An off-centre donor in a parabolic wire

The confinement has ω_x = 0.1 and ω_y = 0.1. In effective atomic units and without spin, H = ½p² + 0.005(x − 1)² + 0.005y² − 1/r. Enclose E, the lowest level with odd parity under y → −y and odd parity under z → −z, in the 3D continuum.

Bounds, including intermediate ones, are rounded outwards (lower ones down, upper ones up). Gaps and percentages come from the printed numbers.

Expanded, H = H₀ − 1/r with H₀ = ½p² + 0.005ρ² − 0.01x + 0.005, where ρ² = x² + y². Its normal modes have Ω = 0.1 along x; Ω = 0.1 along y, with one quantum of 0.1 for the odd parity, and motion along z is free. So its spectrum in the sector starts at E₀ = 0.2.

Dropping the harmonic terms leaves the Coulomb level n = 3, so E ≥ −1/18. Giving 0.295p² to the attraction puts its level n = 3 at −(1/18)/0.59. Then H₀ − 0.295p² starts at 0.2·√0.41 ≥ 0.1280. Together, E ≥ 0.0338. From above, the trial function r² e^(−λr) with nℓ, abs(m) = 3d, 1 has ⟨H⟩ = 0.5λ² − (1/3)λ + 0.005 + 0.04/λ², and λ = 0.64 gives E ≤ 0.0942.

To prove E ≥ ε, show that H − ε has no negative eigenvalue. For a share t of the kinetic energy, write H − ε = [t(p² + λ²)/2 − 1/r] + W. The bracket is diagonal in the Sturmians, which are Coulomb functions with the common exponent λ and ⟨1/r⟩ = 1. Its entries are tλn − 1, with n = radial nodes + ℓ + 1, so only the first few are negative. If W ≥ 0, then W ≥ WP(PWP)⁻¹PW for any projector P (Aronszajn), and with P on a few Sturmians that leaves a finite matrix. For one function φ, with w = ⟨s, Wφ⟩ on each Sturmian s, the determinant changes sign, so that one negative eigenvalue is lifted, if ⟨φ, Wφ⟩ + Σw²/(tλn − 1) < 0. Sturmians left out of a table have w = 0.

Take t = 0.404, λ = 0.7 and ε = 0.055. Then H₀ − 0.202p² starts at 0.2·√0.596 ≥ 0.15440. That is at least ε + tλ²/2 = 0.15398, so W ≥ 0. For the single Sturmian φ with nℓ, abs(m) = 3d, 1,
  Wφ = [1.2516/r − 0.295 + 0.005ρ² − 0.01x]φ.
The table has each operator's element between s and φ at λ = 1. By scaling, w is their sum with the weights −0.295/0.7 ≈ −0.42143, 0.005/0.7³ ≈ 0.014577 and −0.01/0.7² ≈ −0.020408, plus 1.2516 for s = φ.
s (nℓ, abs(m)) | overlap | ρ² | x | w | tλn − 1 | w²/(tλn − 1)
3d, 1 | 3 | 24 | 0 | 0.3372 | −0.1516 | −0.7500
4d, 1 | −√6/2 | −12√6 | 0 | 0.08767 | 0.1312 | 0.05858
4f, 2 | 0 | 0 | −2√6 | 0.09998 | 0.1312 | 0.07619
5d, 1 | 0 | 24√21/7 | 0 | 0.2290 | 0.414 | 0.1267
5f, 2 | 0 | 0 | √3 | −0.03535 | 0.414 | 0.0030
5g, 1 | 0 | −30√14/7 | 0 | −0.2338 | 0.414 | 0.1320
6d, 1 | 0 | −6√14/7 | 0 | −0.04675 | 0.6968 | 0.0031
6g, 1 | 0 | 6√35/7 | 0 | 0.07392 | 0.6968 | 0.007842
The last column and ⟨φ, Wφ⟩ = 0.3372 add up to −0.0054 < 0. That lifts the bracket's only negative entry, so E ≥ 0.055.

Now P takes all Sturmians with n ≤ N. The upper bound is Rayleigh–Ritz's in the same shells, with its own λ, and both are checked in interval arithmetic.
N | functions | λ | t | lower | upper | gap/binding | seconds, given λ
3 | 1 | 0.7 | 0.404 | 0.055 | 0.095 | 0.31 | 0.02
4 | 3 | 0.85 | 0.3 | 0.056 | 0.086 | 0.23 | 0.01
5 | 7 | 0.85 | 0.29 | 0.0626 | 0.0758 | 0.10 | 0.01
7 | 22 | 0.85 | 0.279 | 0.0687 | 0.07075 | 0.016 | 0.02
9 | 50 | 0.85 | 0.277 | 0.06975 | 0.07003 | 0.0022 | 0.04
12 | 125 | 1 | 0.21 | 0.069897 | 0.0699254 | 2.2e-4 | 0.06
16 | 308 | 1 | 0.21 | 0.06991484 | 0.06991585 | 7.8e-6 | 0.2
19 | 525 | 1 | 0.21 | 0.069915493 | 0.069915560 | 5.2e-7 | 0.8
The binding energy obeys 0.130084440 ≤ E₀ − E ≤ 0.130084507, and relative gaps use its lower end. The earlier lower bounds fall short of the best upper one by 96.5% (free atom), 28% (shared kinetic energy) and 11% (one-function projection). For a host like ZnSe (mass 0.16, permittivity 9) the energy unit is 53.8 meV, so this level lies about 7.00 meV below E₀.

Perturbation theory from −1/18 adds 0.365 at first order, and −3.103 (ℓ = 2), −0.06885 (ℓ = 3) and −729/875 (ℓ = 4) at second order. Its total, −3.70, is below the best lower bound by 2900% of the binding energy.

Keeping only the lowest angular momenta, at N = 12 and the same λ, with t searched afresh:
max ℓ | its weight in ψ at N = 19 (uncertified) | lower | upper
2 | 0.8853 | 0.045 | 0.086
3 | 0.0227 | 0.057 | 0.083
4 | 0.0795 | 0.0672 | 0.0725
5 | 0.0031 | 0.0680 | 0.0718
6 | 0.0079 | 0.06946 | 0.07034

The best Ritz function's moments (uncertified), with the first trial's in brackets, are ⟨1/r⟩ ≈ 0.185 (0.213), ⟨x²⟩ ≈ 4.53 (4.88), ⟨y²⟩ ≈ 12.2 (14.6), ⟨z²⟩ ≈ 25.4 (14.6) and ⟨x⟩ ≈ 0.663 (0).

Varying a factor on the confining frequencies:
factor | E₀ | binding at least | at most
0.3 | 0.06 | 0.09323 | 0.09324
0.7 | 0.14 | 0.11774 | 0.11775
1 | 0.2 | 0.13008 | 0.13009
1.4 | 0.28 | 0.14265 | 0.14266

The sector's lowest level of H + gx is concave in g, and its slope is the mean ⟨x⟩. So the chords between lower bounds at ±g and E ≤ 0.069915560 enclose that mean.
g | lower at g | lower at −g | mean ≥ | ≤
0.003 | 0.071602315 | 0.067619791 | 0.56 | 0.77
0.0003 | 0.070111401 | 0.069713498 | 0.652 | 0.674
0.00003 | 0.069935357 | 0.069895567 | 0.6599 | 0.6665